Raising a lower bound with dressed operators: one N–N σ bond and one lone pair of dinitrogen tetroxide with its O1–N2–N4–O5 dihedral at 60°

Dinitrogen tetroxide (N₂O₄, SMILES O=[N+]([O-])[N+](=O)[O-], with its heavy atoms numbered from the left), turned about its N2–N4 bond so that the dihedral O1–N2–N4–O5 is 60° (from 180°). Bond lengths in Å: N2–N4 1.71. We keep 4 electrons in 3 localized RHF/6-31G orbitals, and freeze the other 42. Filled in the mean field: 1 = σ(N2–N4), 2 = p(O3). Empty: 3 = σ*(N2–N4).

Let a_p and b_p remove an up and a down electron from orbital p, and E_pq = a_p†a_q + b_p†b_q. Then H = Σ h_pq E_pq + ½ Σ (pq|rs) (E_pq E_rs − δ_qr E_ps) is defined by these rounded integrals, with h_pq = h_qp and (pq|rs) = (qp|rs) = (rs|pq). Any others are set to zero. That can drop small repulsion integrals, apart from their mean field, which we add to h. With that and the rounding, this H is only a model of the active space. Energies are in millihartree.
h11 = −2273, h22 = −2018, h33 = −1515, h12 = 125, h13 = −111, h23 = −16
(11|11) = 677, (11|22) = 327, (11|33) = 577, (22|22) = 737, (22|33) = 339, (33|33) = 537
(12|12) = 13, (13|13) = 167, (23|23) = 44
(11|12) = 4, (11|23) = −66, (22|12) = −21, (22|13) = 53, (22|23) = 106, (33|12) = 3, (33|23) = −51
(12|13) = −42, (12|23) = −4, (13|23) = 13

E₀ is the lowest energy of this finite-basis H for 4 electrons with total spin 0. ⟨H⟩ is linear in the moments γ_pq = ⟨E_pq⟩ and Γ(pq|rs) = ⟨E_pq E_rs⟩ − δ_qr γ_ps, the spin-free one- and two-electron reduced density matrices (RDMs). As H is real, we can take the state to be real, with γ_pq = γ_qp and Γ(pq|rs) = Γ(rs|pq) = Γ(qp|sr). Minimizing ⟨H⟩ over all values of the moments that meet a chosen set of necessary conditions is a semidefinite program, and gives a lower bound (the variational 2-RDM method, or bootstrap).

Our operators are the excitations E_pq, the triplet excitations M_pq = √6 b_p†a_q, the singlet pairs S_pq = b_q a_p + b_p a_q, the triplet pairs T_pq = √6 a_q a_p, the hole pairs S† and T†, and c_p = √2 a_p and c†. The square roots only clear fractions. Averaging a state over all directions of its spin leaves γ and Γ unchanged, so we always do so, for trial states too. Then γ and Γ determine the averages of our operators' products. Normal ordering gives
⟨M_pq†M_rs⟩ = 3δ_pr γ_qs − Γ(qp|rs) − 2Γ(qs|rp)
⟨S_pq†S_rs⟩ = Γ(pr|qs) + Γ(ps|qr)
For holes, add 2δ_pq w_rs + 2δ_rs w_pq − δ_ps w_rq − δ_rq w_ps to each Γ(pq|rs), where w = δ − γ.

The N-representability conditions that we impose are:
- Sum rules, two for the number of electrons and one for the total spin: Σ γ_pp = 4, Σ_r Γ(pq|rr) = 3γ_pq and Σ_r Γ(pr|rq) = 0.
- Box bounds: 0 ≤ γ_pp ≤ 2, 0 ≤ Γ(pp|qq) ≤ 4, and any other γ is within ±1 and Γ within ±2.
- ⟨A†A⟩ ≥ 0 for each single operator A above.
- The square O†O has ⟨O†O⟩ ≥ 0 for every real combination O of the operators in a chosen basis, so that their moment matrix ⟨A†B⟩ is positive semidefinite. It has a block for each type of operator, and the constant 1 counts as type E. Complete blocks give the P (S, T), Q (S†, T†) and G (E, M) conditions. With only two holes, Q alone would already be exact.

This H is small enough to diagonalize, so we do that first. To make a trial state, we take the main kets of the exact lowest state, and optimize and round their amplitudes. This trial state, which we don't normalize, gives an upper bound. In its kets, pq creates the singlet pair a_p†b_q† + a_q†b_p†, and pp creates a_p†b_p†.
ψ = 500|11 22⟩ − 62|22 33⟩ − 16|11 33⟩ + 13|12 33⟩
Its energy is U ≈ −5908.819, and its correlation energy, counted from its first ket, is 23. The orbitals hold 1.97, 2.00 and 0.03 electrons. By the gap we mean U minus the lower bound, and by a gain or loss a rise or fall of the lower bound. We also solve with complete blocks beforehand, and use that bound and E₀ to judge our progress and decide when to stop.

We start with these operators in the basis:
Complete blocks: E
The bound is then −5928.87.

The solver's cost grows with the size of the moment matrix, so here we add dressed operators: fixed combinations of up to 5 terms, each of which takes only one row. To find candidates, we take the matrix that each block would have if it were complete, as 1 − θ times its value at the minimizer plus θ times its value in ψ. We search it for small submatrices with a negative eigenvalue, and round the lowest eigenvectors of the most promising. There are three ways to use each: imposing only its own square, adding it to the basis as one operator, so that it can mix with the others in its block, and adding each of its terms separately. Each way includes the one before. At each step we try each candidate as one operator, and keep the one that gains most. Afterwards we compare the three ways for the winner and a random sample of the others. Choices are made before rounding, and ties or very near ties are broken arbitrarily. Gains, losses and computed bounds follow from the rounded gaps, so a very small gain or loss shows as zero. Moments, matrix entries, weights and other diagnostics are each rounded from unrounded values, so they can disagree in the last digits, or show as zero when small. Numbers are computed in floating point unless they are called proved. Proved bounds are rounded outwards, and the windows between them come from the printed numbers, as do percentages. By the minimizer we mean the optimal moments, taken near their analytic centre if they aren't unique.

The dual solution is a certificate: it writes ⟨H⟩ as the bound plus nonnegative terms, such as weighted squares. A term's slack is its value in ψ, so the slacks add up to the gap and show where the bound, or ψ, falls short. In a tight certificate, an operator's square can therefore have a large weight only if the operator nearly annihilates ψ. A certificate's split into squares isn't unique, so squares that we quote in different places can come from different splits. If a square averages to −v at the minimizer, forcing it up to zero should raise the bound by about kv²/2, where k is its stiffness. A new operator often gains more than that, since it allows other squares too. One extra solve gives the stiffness of every square: 1/k = gᵀ(∇²Φ)⁻¹g, where g is the gradient of that average with respect to the independent moments, and Φ = −μ Σ log det is the interior-point solver's barrier, summed over the blocks and scalar inequalities, at the central path's point with μ = gap/200.

Step 1. The gap is 20.05. We try 8 candidates, and show 4.
Terms with most slack, taking at most one from each block: the square of E13 − 0.31 E33 − 0.28 E11 + 0.57 + … with weight 368 has 7; the square of S11† with weight 82 has 5.
The minimizer has Γ(13|13) = −0.42 (−0.24 in ψ; coefficient 167 in ⟨H⟩, counting every term with this moment), Γ(33|33) = 0 (0.035 in ψ) and Γ(11|11) = 1.91. For O = S33 + 0.2 S11,
⟨O†O⟩ = 2Γ(33|33) + 0.08Γ(11|11) + 0.8Γ(13|13) = 0.000 + 0.153 − 0.336 = −0.183, against 0.032 in ψ.
θ | O | ⟨O†O⟩ | in ψ | k | kv²/2 | gain from its square | as one operator | as separate terms
0 | S33 + 0.2 S11 | −0.18 | 0.032 | 550 | 8.9 | 8.77 | 8.77 | 9.92
0.7 | S33 + 0.1 S11 + 0.06 S12 + 0.06 S22 | −0.19 | 0.006 | 1100 | 20 | 12.03 | 12.03 | 13.75
0.7 | S33 + 0.15 S11 | −0.17 | 0.012 | 930 | 13 | 9.92 | 9.92 | 9.92
0.7 | S11† + 0.4 S22† + 0.2 S33† | −0.25 | 0.016 | 390 | 12 | 14.76 | 14.76 | 17.75
We keep S11† + 0.4 S22† + 0.2 S33†. To see why S11† and S33† go together, note that S11†|22 33⟩ = S33†|11 22⟩. These kets have amplitudes −62 and 500 in ψ, so they cancel in S11† + 0.12 S33†. Its square averages to 0.00006 in ψ, against 0.060 for S11† alone.

Step 2. The gap is 5.29. We try 11 candidates, and show 5.
Terms with most slack: the square of E21 − 0.97 E12 + 0.79 E13 − 0.73 E23 + … with weight 56 has 2.4; the square of S11† + 0.4 S22† + 0.2 S33† with weight 100 has 1.6.
The minimizer has Γ(23|33) = 0.04 (0.00 in ψ; coefficient −102 in ⟨H⟩) and Γ(12|32) = −0.022 (0.000 in ψ; coefficient −8 in ⟨H⟩). For A = M23, B = M13, C = M33 and D = M12,
⟨A†A⟩ = 3γ33 − 2Γ(22|33) − Γ(23|32) = 0
⟨A†B⟩ = −2Γ(12|33) − Γ(13|32) = 0.06, ⟨B†B⟩ = 3γ33 − 2Γ(11|33) − Γ(13|31) = 0.03
⟨A†C⟩ = −3Γ(23|33) = −0.12, ⟨B†C⟩ = −3Γ(13|33) = 0.02, ⟨C†C⟩ = 3γ33 − 3Γ(33|33) = 0.13
⟨A†D⟩ = −3Γ(12|32) = 0.07, ⟨B†D⟩ = 3γ23 − 2Γ(11|23) − Γ(12|31) = −0.01, ⟨C†D⟩ = −Γ(12|33) − 2Γ(13|32) = 0.01, ⟨D†D⟩ = 3γ22 − 2Γ(11|22) − Γ(12|21) = 0.06
So O = A − 0.5B + 0.5C − 0.4D has ⟨O†O⟩ = −0.20, against 0.024 in ψ.
θ | O | ⟨O†O⟩ | in ψ | k | kv²/2 | gain from its square | as one operator | as separate terms
0 | M23 − 0.5 M13 + 0.5 M33 − 0.4 M12 | −0.20 | 0.024 | 51 | 1.0 | 0.78 | 0.78 | 1.03
0 | M23 − 0.7 M22 | −0.13 | 0.012 | 120 | 1.0 | 1.26 | 1.26 | 1.26
0.7 | M23 − 0.4 M22 + 0.4 M33 − 0.3 M13 | −0.16 | 0.005 | 75 | 1.0 | 1.02 | 1.02 | 1.27
0.7 | S33 − 0.3 S23 + 0.1 S11 + 0.05 S12 + 0.03 S22 | −0.079 | 0.0053 | 480 | 1.5 | 1.64 | 1.64 | 1.89
0.7 | S22† + 0.6 S23† + 0.5 S13† − 0.3 S11† | −0.15 | <0.001 | 99 | 1.1 | 1.28 | 1.29 | 4.91
We keep S33 − 0.3 S23 + 0.1 S11 + 0.05 S12 + 0.03 S22. Note that S33|22 33⟩ = S11|11 22⟩. These kets have amplitudes −62 and 500 in ψ, so they cancel in S33 + 0.12 S11. Its square averages to 0.0095 in ψ, against 0.070 for S33 alone.

Step 3. The gap is 3.65. We try 13 candidates, and show 6.
Terms with most slack: the square of S11† + 0.4 S22† + 0.2 S33† with weight 74 has 1.2; the square of E23 − 0.98 E11 − 0.91 E33 + 1.99 + … with weight 105 has 1.1.
The minimizer has Γ(22|22) = 1.970 (1.995 in ψ) and Γ(23|23) = −0.13 (−0.06 in ψ; coefficient 44 in ⟨H⟩). For A = S22† and B = S33†,
⟨A†A⟩ = 4 − 4γ22 + 2Γ(22|22) = 0
⟨A†B⟩ = 2Γ(23|23) = −0.27, ⟨B†B⟩ = 4 − 4γ33 + 2Γ(33|33) = 3.89
So O = A + 0.07B has ⟨O†O⟩ = −0.019, against 0.0057 in ψ.
θ | O | ⟨O†O⟩ | in ψ | k | kv²/2 | gain from its square | as one operator | as separate terms
0.7 | M13 − M23 − 0.5 M33 + 0.2 M12 − 0.1 M31 | −0.15 | 0.004 | 37 | 0.42 | 0.50 | 0.50 | 0.62
0 | S33 + 0.5 S13 + 0.1 S11 + 0.07 S22 + 0.04 S12 | −0.0095 | 0.010 | 1300 | 0.06 | 0.07 | 0.09 | 0.42
0 | S13 + 0.6 S23 + 0.02 S22 | −0.0063 | 0.0067 | 2100 | 0.04 | 0.04 | 0.07 | 0.23
0.7 | S33 + 0.4 S13 + 0.12 S11 + 0.05 S12 + 0.04 S22 | −0.0061 | 0.0011 | 2100 | 0.04 | 0.05 | 0.05 | 0.42
0 | S22† + 0.07 S33† | −0.019 | 0.0057 | 4100 | 0.74 | 0.38 | 1.01 | 1.86
0 | S22† − 0.6 S12† | −0.011 | 0.0011 | 6600 | 0.40 | 0.51 | 0.59 | 0.66
We keep S22† + 0.07 S33†. Note that S22†|11 33⟩ = S33†|11 22⟩. These kets have amplitudes −16 and 500 in ψ, so they cancel in S22† + 0.032 S33†. Its square averages to 0 in ψ, against 0.0040 for S22† alone.

Step 4. The gap is 2.639. We try 12 candidates, and show 6.
Slack in each block or other part of the certificate, leaving out any that rounds to zero: E 1.17, S 0.27, S† 1.20.
Terms with most slack: the square of S22† + 0.94 S11† + 0.23 S33† with weight 44 has 1.2; the square of E13 − 0.85 E23 + 0.59 E11 − 1.2 + … with weight 129 has 0.6.
The minimizer has Γ(22|23) = −0.016 (0.000 in ψ; coefficient 212 in ⟨H⟩) and Γ(12|32) = −0.007 (0.000 in ψ; coefficient −8 in ⟨H⟩). For A = S13†, B = S22†, C = S23† and D = S12†,
⟨A†A⟩ = 2 − γ11 − γ33 + Γ(11|33) + Γ(13|31) = 0.003
⟨A†B⟩ = 2Γ(12|32) = −0.014, ⟨B†B⟩ = 4 − 4γ22 + 2Γ(22|22) = 0.003
⟨A†C⟩ = −γ12 + Γ(12|33) + Γ(13|32) = −0.008, ⟨B†C⟩ = −2γ23 + 2Γ(22|23) = −0.011, ⟨C†C⟩ = 2 − γ22 − γ33 + Γ(22|33) + Γ(23|32) = 0.004
⟨A†D⟩ = −γ23 + Γ(11|23) + Γ(12|31) = 0.008, ⟨B†D⟩ = −2γ12 + 2Γ(12|22) = 0.005, ⟨C†D⟩ = −γ13 + Γ(12|23) + Γ(13|22) = 0.002, ⟨D†D⟩ = 2 − γ11 − γ22 + Γ(11|22) + Γ(12|21) = 0.01
So O = A + B + 0.8C − 0.5D has ⟨O†O⟩ = −0.062, against 0.0014 in ψ.
θ | O | ⟨O†O⟩ | in ψ | k | kv²/2 | gain from its square | as one operator | as separate terms
0.7 | M13 − 0.8 M23 − 0.3 M33 − 0.1 M31 | −0.050 | 0.0001 | 250 | 0.31 | 0.430 | 0.430 | 0.770
0.7 | S33 + 0.3 S13 + 0.12 S11 + 0.05 S12 + 0.03 S22 | −0.0075 | 0.00054 | 2900 | 0.082 | 0.078 | 0.099 | 0.427
0 | S13† + S22† + 0.8 S23† − 0.5 S12† | −0.062 | 0.0014 | 110 | 0.21 | 0.356 | 0.598 | 2.620
0 | S22† + 0.9 S13† + 0.8 S23† | −0.045 | 0.0040 | 140 | 0.14 | 0.191 | 0.654 | 2.256
0.7 | S22† + 0.8 S13† + 0.6 S23† + 0.03 S33† | −0.042 | <0.0001 | 210 | 0.19 | 0.258 | 0.452 | 2.256
0.7 | S11† − 0.6 S12† + 0.1 S33† | −0.024 | 0.0003 | 2100 | 0.60 | 0.510 | 1.056 | 1.602
We keep S11† − 0.6 S12† + 0.1 S33†. Since S12† puts an electron into the nearly full p(O3), it nearly annihilates ψ, and its square averages to only 0.0027 there.

Step 5. The gap is 1.583. We try 11 candidates, and show 5.
The minimizer has Γ(12|31) = 0.021 (0.000 in ψ; coefficient −84 in ⟨H⟩) and γ23 = −0.014 (0.000 in ψ; coefficient −32 in ⟨H⟩). For A = S12† and B = S13†,
⟨A†A⟩ = 2 − γ11 − γ22 + Γ(11|22) + Γ(12|21) = 0.000
⟨A†B⟩ = −γ23 + Γ(11|23) + Γ(12|31) = 0.013, ⟨B†B⟩ = 2 − γ11 − γ33 + Γ(11|33) + Γ(13|31) = 0.005
So O = A − 0.8B has ⟨O†O⟩ = −0.018, against 0.0027 in ψ.
θ | O | ⟨O†O⟩ | in ψ | k | kv²/2 | gain from its square | as one operator | as separate terms
0 | M23 + 0.8 M11 − 0.04 M32 | −0.028 | 0.0069 | 1100 | 0.43 | 0.326 | 0.326 | 0.328
0.7 | M23 + 0.8 M13 + 0.5 M11 − 0.13 M31 − 0.06 M32 | −0.055 | 0.0014 | 350 | 0.53 | 0.494 | 0.494 | 0.660
0.7 | S33 + 0.13 S11 + 0.06 S12 + 0.03 S22 | −0.012 | 0.0004 | 7500 | 0.54 | 0.400 | 0.545 | 0.639
0 | S12† − 0.7 S13† + 0.6 S11† + 0.1 S33† | −0.029 | <0.0001 | 1500 | 0.63 | 0.581 | 0.756 | 1.188
0 | S12† − 0.8 S13† | −0.018 | 0.0027 | 2900 | 0.47 | 0.398 | 0.757 | 1.188
We keep S12† − 0.8 S13†. Since S13† puts an electron into the nearly full σ(N2–N4), it nearly annihilates ψ, and its square averages to about 0 there.

Step 6. The gap is 0.826. We try 14 candidates, and show 6.
Slack by part: E 0.37, S 0.29, S† 0.17.
Terms with most slack: the square of S33 − 0.3 S23 + 0.1 S11 + 0.05 S12 + … with weight 56 has 0.29; the square of E23 − 0.7 E11 − 0.6 E33 + 1.41 + … with weight 200 has 0.29.
For A = S22† and B = S33†,
⟨A†A⟩ = 4 − 4γ22 + 2Γ(22|22) = 0.0028
⟨A†B⟩ = 2Γ(23|23) = −0.144, ⟨B†B⟩ = 4 − 4γ33 + 2Γ(33|33) = 3.92
So O = A + 0.04B has ⟨O†O⟩ = −0.0024, against 0.00025 in ψ.
θ | O | ⟨O†O⟩ | in ψ | k | kv²/2 | gain from its square | as one operator | as separate terms
0.7 | M23 + 0.9 M13 + 0.5 M33 − 0.14 M31 − 0.06 M32 | −0.033 | 0.0002 | 1000 | 0.54 | 0.655 | 0.655 | 0.807
0 | S33 + 0.13 S11 + 0.06 S12 + 0.04 S22 | −0.0040 | 0.00074 | 18000 | 0.14 | 0.122 | 0.227 | 0.239
0.7 | S33 − 0.2 S13 + 0.13 S11 + 0.06 S12 + 0.03 S22 | −0.0051 | 0.00057 | 10000 | 0.13 | 0.123 | 0.277 | 0.392
0 | S22† + 0.8 S13† + 0.04 S33† | −0.013 | 0.0003 | 2500 | 0.21 | 0.192 | 0.431 | 0.431
0.7 | S22† + 0.7 S11† + 0.7 S13† + 0.5 S12† + 0.13 S33† | −0.024 | <0.0001 | 1200 | 0.35 | 0.357 | 0.431 | 0.431
0 | S22† + 0.04 S33† | −0.0024 | 0.00025 | 92000 | 0.26 | 0.221 | 0.431 | 0.431
We keep M23 + 0.9 M13 + 0.5 M33 − 0.14 M31 − 0.06 M32. Note that M13|22 33⟩ = −M31|11 22⟩. These kets have amplitudes −62 and 500 in ψ, so they cancel in M13 − 0.12 M31. Its square averages to 0.0041 in ψ, against 0.095 for M13 alone.

With 6 dressed operators, the bound is −5908.990 and the gap is 0.171. We stop here, because the gap meets our target of 0.275. We did try 8 more candidates, which would have gained up to 0.151, but we leave them out. The operators' squares alone would leave a gap of 2.218, and their separate terms (15 operators) would leave 0.019.
For comparison, a greedy search with up to 6 plain operators picks these, with the gap after each: S11† and S33† → 6.42; S22† → 2.302; S23† → 0.458; S12† → 0.095; S13† → 0.019.

Completing every block, which gives all of P, Q and G, would leave a gap of 0.019. Adding the T1 and T2 conditions as well, ⟨O†O + OO†⟩ ≥ 0 for every cubic O, would leave 0.019.

The sum-of-squares certificate for the conditions that we chose, rounded to rational numbers and verified in exact arithmetic, proves E₀ ≥ −5908.991. These are some of its main squares:
weight | operator | slack
206 | S11† − 0.44 S12† + 0.11 S33† − 0.06 S13† + … | 0.0002
182 | E23 − 0.56 E11 − 0.54 E33 + 1.12 + … | 0.127
146 | E13 − 0.27 E21 + 0.19 E11 − 0.38 + … | 0.024
139 | S22† − 0.66 S12† + 0.18 S13† + … | 0.007
65 | S12† − 0.8 S13† + 0.35 S11† + 0.14 S22† + … | 0.004
47 | E21 − 0.37 E11 − 0.28 E12 + 0.74 + … | 0.003
The sum E11 + E33 counts the electrons in σ(N2–N4) and σ*(N2–N4) together, and that number fluctuates much less than its parts: its variance is 0.0053 in ψ, against 0.061 for E11 alone.

With the trial state, we have proved −5908.991 ≤ E₀ ≤ −5908.819, a window of 0.172, or 0.75% of ψ's correlation energy. Our earlier diagonalization gave E₀ ≈ −5908.839, so the lower bound is off by 0.152 and the upper by 0.020.